Weighted cluster bounds for the t–J model on a two-dimensional net with pentagons, 8-rings and four sites per cell at n = 1/2

Spin-½ electrons move on an infinite two-dimensional lattice with sites A, B, C and D in each cell, and the operators c are projected so that no site is doubly occupied. Each cell's bonds, with the far end's cell offset in brackets, are of four types:
  α: A–B
  β: A–C, B–C(1,1)
  γ: B–D, A–D(0,1)
  δ: B–A(0,1)
Coordination numbers are 4 for A and B, and 2 for C and D.

  H = Σ_bonds [−t T_ij + J(S_i·S_j − (1/4) n_i n_j)],

with T_ij = Σ_σ (c†_iσ c_jσ + h.c.), n_i = n_i↑ + n_i↓ and S_i the spin at i. Here t = −1 and J = 0.3. There are n = 1/2 electrons per site, or 2 per cell, and e is the ground-state energy per site. How well do clusters of 2 to 10 sites bound e from below?

Bounds are rounded outwards (lower ones down, upper ones up). Unless stated otherwise, gaps and percentages come from the printed numbers.

Single bonds. First write H as a sum of two-site operators h.
  α, 1 per cell (1 = A, 2 = B): h = T_12 + 0.3 S_1·S_2 − 0.075 n_1 n_2. With N = 0 to 2 electrons the lowest levels are 0, −1 and −0.3.
  β, 2 per cell (1 = A, 2 = C): the same h as α.
  γ, 2 per cell (1 = B, 2 = D): the same h as α.
  δ, 1 per cell (1 = B, 2 = A): the same h as α.
The minima add, so e ≥ [−1 + 2 × (−1) + 2 × (−1) − 1]/4 = −1.5000.

Upper bounds come from trial states. Uncorrelated sites, filled at random, have energy −9/320. A Fermi sea with one fixed spin direction on each site (a net spin of 0.25 per site) gives e ≤ −0.7375. Separate strips holding 11/12 of the bonds, in matrix-product states of bond dimension 120, give e ≤ −0.7541. A gap is the distance from a lower bound to −0.7541, relative to the energy −9/320 + 0.7541 ≈ 0.7260 gained over the uncorrelated sites.

Anderson's clusters. Averaging a ground state over the lattice's symmetries keeps its energy and gives equivalent terms equal means. The equivalent sites are A ~ B. So if a cluster operator h has the same total coefficient, for each type of term, as one cell of H − μ Σ n_i, then 4e − 2μ = ⟨h⟩, which is at least the lowest level λ of h over all sectors of particle number and Sᶻ. Each bound has its own best μ, and a cluster's means refer to a mixture of the lowest states of h with the right density. Several clusters (I, II, …) may share h, and then their λ add. In equal sharing, each of them counts once for every symmetric copy that it has per cell. The table gives the lower bound on e when each total is shared equally, and when the shares are optimized. Sites are named by position, so B10 is site B of cell (1,0).
row | sites | shape | bonds | largest sector | equal weights | optimized | gap | seconds
(a) | A00 B00 D00; B00 A01 C01 | path; path | 1α 1γ; 1β 1δ | 6 | −1.1671 | −1.1665 | 57% | <0.1
(b) | A00 C00 D01; A00 B00 A01 | path; path | 1β 1γ; 1α 1δ | 6 | −1.1218 | −1.1212 | 51% | <0.1
(c) | A00 B00 A01 D01; A00 B00 C00 D00 | path; path | 1α 1γ 1δ; 1α 1β 1γ | 12 | −1.2985 | −1.2971 | 75% | <0.1
(d) | A00 B00 C00 D01; A00 B01 D01 A02 | star; path | 1α 1β 1γ; 2γ 1δ | 12 | −1.1436 | −1.0924 | 47% | <0.1
(e) | A00 B00 C00 A01 D01 | tree | 1α 1β 1γ 1δ | 30 | −1.0616 | −1.0595 | 42% | <0.1
(f) | A00 B00 D00 A01 C11 | star | 1α 1β 1γ 1δ | 30 | −0.9766 | −0.9761 | 31% | <0.1
(g) | A00 B00 A01 B01 C01 D01 | 5-ring, one dangling site | 2α 1β 2γ 1δ | 90 | −1.0639 | −1.0347 | 39% | 0.1
(h) | A00 A01 B01 D01 A02 C12 | tree | 1α 1β 2γ 1δ | 90 | −1.0282 | −0.9499 | 27% | 0.1
(i) | A00 B00 D00 A01 B01 D01 C11 | 5-ring, two dangling sites | 2α 1β 3γ 1δ | 210 | −1.0013 | −0.9622 | 29% | 0.3
(j) | A00 A01 B01 D01 A02 A12 C12 | tree | 1α 2β 2γ 1δ | 210 | −1.0084 | −0.9243 | 23% | 0.3
(k) | A00 B00 C00 D00 A01 B01 C01 D01 | 5-ring, three dangling sites | 2α 2β 3γ 1δ | 560 | −1.0217 | −0.9854 | 32% | 0.9
(l) | A00 B00 A01 B01 C01 D01 B02 D02 | 5-ring, three dangling sites | 2α 1β 4γ 1δ | 560 | −1.0335 | −0.9416 | 26% | 0.9
(m) | A00 B00 A01 B01 C01 D01 A02 B02 D02 | two 5-rings, one dangling site | 3α 1β 4γ 2δ | 1680 | −1.0293 | −0.9386 | 25% | 2
(n) | A00 B00 D00 A01 B01 C01 D01 D02 C11 | 5-ring, four dangling sites | 2α 2β 4γ 1δ | 1680 | −0.9334 | −0.9188 | 23% | 0.8
(o) | A00 B00 A01 B01 C01 D01 A02 B02 D02 C12 | two 5-rings, two dangling sites | 3α 2β 4γ 2δ | 4200 | −0.9839 | −0.9148 | 22% | 6
With equal weights (c), (d), (g), (h), (i), (j), (k), (l), (m) and (o) each lose to some smaller cluster. Optimized, (j) with 7 sites beats every equal-weight row. At equal size, optimized (h) beats (g), (j) beats (i) and (n) beats (m) despite having fewer bonds.

Number the sites as listed, from 1. Row (a) has bonds α 12, γ 23 in I and β 23, δ 12 in II. Its optimized weights, at μ = −0.427, round to
  h on I = T_12 + 2 T_23 + 0.3 S_1·S_2 + 0.6 S_2·S_3 − 0.075 n_1 n_2 − 0.15 n_2 n_3 + 0.127 n_1 + 0.3 n_2 + 0.427 n_3.
  h on II = 2 T_23 + T_12 + 0.6 S_2·S_3 + 0.3 S_1·S_2 − 0.15 n_2 n_3 − 0.075 n_1 n_2 + 0.127 n_1 + 0.3 n_2 + 0.427 n_3.
With 0, 1, 2, … electrons the lowest levels are about 0.00, −1.906, −1.906, 0.14 on I; 0.00, −1.906, −1.906, 0.14 on II. The proved minima give e ≥ [−1.9063 − 1.9063 − 0.427 × 2]/4 ≥ −1.1667. A separate certificate, not shown, has less rounded coefficients, and its own minima over all particle numbers give −1.1665.

Row (f) has bonds α 12, β 25, γ 23, δ 24. Its optimized weights, at μ = 0.13, round to
  h = T_12 + 2 T_25 + 2 T_23 + T_24 + 0.3 S_1·S_2 + 0.6 S_2·S_5 + 0.6 S_2·S_3 + 0.3 S_2·S_4 − 0.075 n_1 n_2 − 0.15 n_2 n_5 − 0.15 n_2 n_3 − 0.075 n_2 n_4 − 0.15 n_1 + 0.03 n_2 − 0.14 n_4 − 0.13 n_5 − 0.13 n_3.
The levels are about 0.00, −3.21, −4.164, −4.165, −4.00, −1.68. The proved minimum gives e ≥ [−4.1650 + 0.13 × 2]/4 ≥ −0.9763. A separate certificate with less rounded coefficients gives −0.9761.

Row (h) has bonds α 23, β 36, γ 14 34, δ 35. Its optimized weights, at μ = 0.01, round to
  h = T_23 + 2 T_36 + 0.31 T_14 + 1.69 T_34 + T_35 + 0.3 S_2·S_3 + 0.6 S_3·S_6 + 0.47 S_1·S_4 + 0.13 S_3·S_4 + 0.3 S_3·S_5 − 0.075 n_2 n_3 − 0.15 n_3 n_6 − 0.3 n_1 n_4 + 0.15 n_3 n_4 − 0.075 n_3 n_5 + 0.28 n_1 − 0.17 n_2 + 0.04 n_3 − 0.17 n_5 − 0.01 n_6 − 0.01 n_4.
The levels are about 0.00, −2.98, −3.820, −3.821, −3.820, −3.73, −1.38. The proved minimum gives e ≥ [−3.8208 + 0.01 × 2]/4 = −0.9502. A separate certificate with less rounded coefficients gives −0.9499.

Row (n) has bonds α 12 45, β 29 46, γ 17 23 48 57, δ 24. In its certificate, at μ = −0.08, h is the sum over rows of the coefficient times the average of the operators.
operators | equal share | mean at equal shares (uncertified) | optimized coefficient, rounded
T_ij on γ bonds, total 2:
  T_17, T_57 | 1/2 | −0.67 | 0.56
  T_23, T_48 | 1/2 | −0.51 | 1.44
S_i·S_j on γ bonds, total 0.6:
  S_1·S_7, S_5·S_7 | 1/2 | −0.05 | 0.73
  S_2·S_3, S_4·S_8 | 1/2 | −0.11 | −0.13
n_i n_j on γ bonds, total −0.15:
  n_1 n_7, n_5 n_7 | 1/2 | 0.15 | −0.11
  n_2 n_3, n_4 n_8 | 1/2 | 0.20 | −0.04
n_i on A and B, total 0.16:
  n_1, n_5 | 1/2 | 0.50 | 0.16
  n_2, n_4 | 1/2 | 0.54 | 0
n_i on D, total 0.08:
  n_3, n_8 | 2/3 | 0.45 | −0.14
  n_7 | 1/3 | 0.51 | 0.22
The terms that leave no choice add (T_12 + T_45)/2 + 2(T_29 + T_46)/2 + T_24 + 0.3(S_1·S_2 + S_4·S_5)/2 − 0.075(n_1 n_2 + n_4 n_5)/2 + 0.6(S_2·S_9 + S_4·S_6)/2 − 0.15(n_2 n_9 + n_4 n_6)/2 + 0.3 S_2·S_4 − 0.075 n_2 n_4 + 0.08(n_6 + n_9)/2.
The levels are about 0.00, −1.92, −2.97, −3.28, −3.514, −3.516, −3.46, −3.21, −2.48, −1.00. The proved minimum gives e ≥ [−3.5159 − 0.08 × 2]/4 ≥ −0.9190. A separate certificate with less rounded coefficients gives −0.9188. Equal weights let ⟨T_23⟩ exceed ⟨T_17⟩ by 0.16, and the optimum brings both to about −0.60.

Reweighting (n) gains 0.0146, or 8.1% of its gap at equal weights. By the unrounded bounds of separate runs, reweighting only T_ij gives 76% of that gain, only S_i·S_j gives 12%, only n_i gives 6% and only n_i n_j gives 4%. Reweighting all but T_ij gives 83%, all but S_i·S_j gives 85%, all but n_i gives 96% and all but n_i n_j gives over 99%.

The gap 0.1647 of (n) splits among the terms of H by the difference of their uncertified means:
term | coefficient per site | mean in the bound | in the best trial state | part of the gap
T_ij on α bonds | 0.25 | −0.461 | −0.481 | −0.005
T_ij on β bonds | 0.5 | −0.680 | −0.449 | 0.116
T_ij on γ bonds | 0.5 | −0.604 | −0.542 | 0.031
T_ij on δ bonds | 0.25 | −0.403 | −0.351 | 0.013
S_i·S_j on β bonds | 0.15 | −0.100 | −0.048 | 0.008
S_i·S_j on γ bonds | 0.15 | −0.093 | −0.053 | 0.006
Six smaller terms, not listed, make up −0.004.

Result: −0.9148 ≤ e ≤ −0.7541, a gap of 22%. The lower bound comes from row (o), by a separate certificate that is not shown. The best mean-field energy found, −0.7375, is too high by 0.0166 to 0.1773.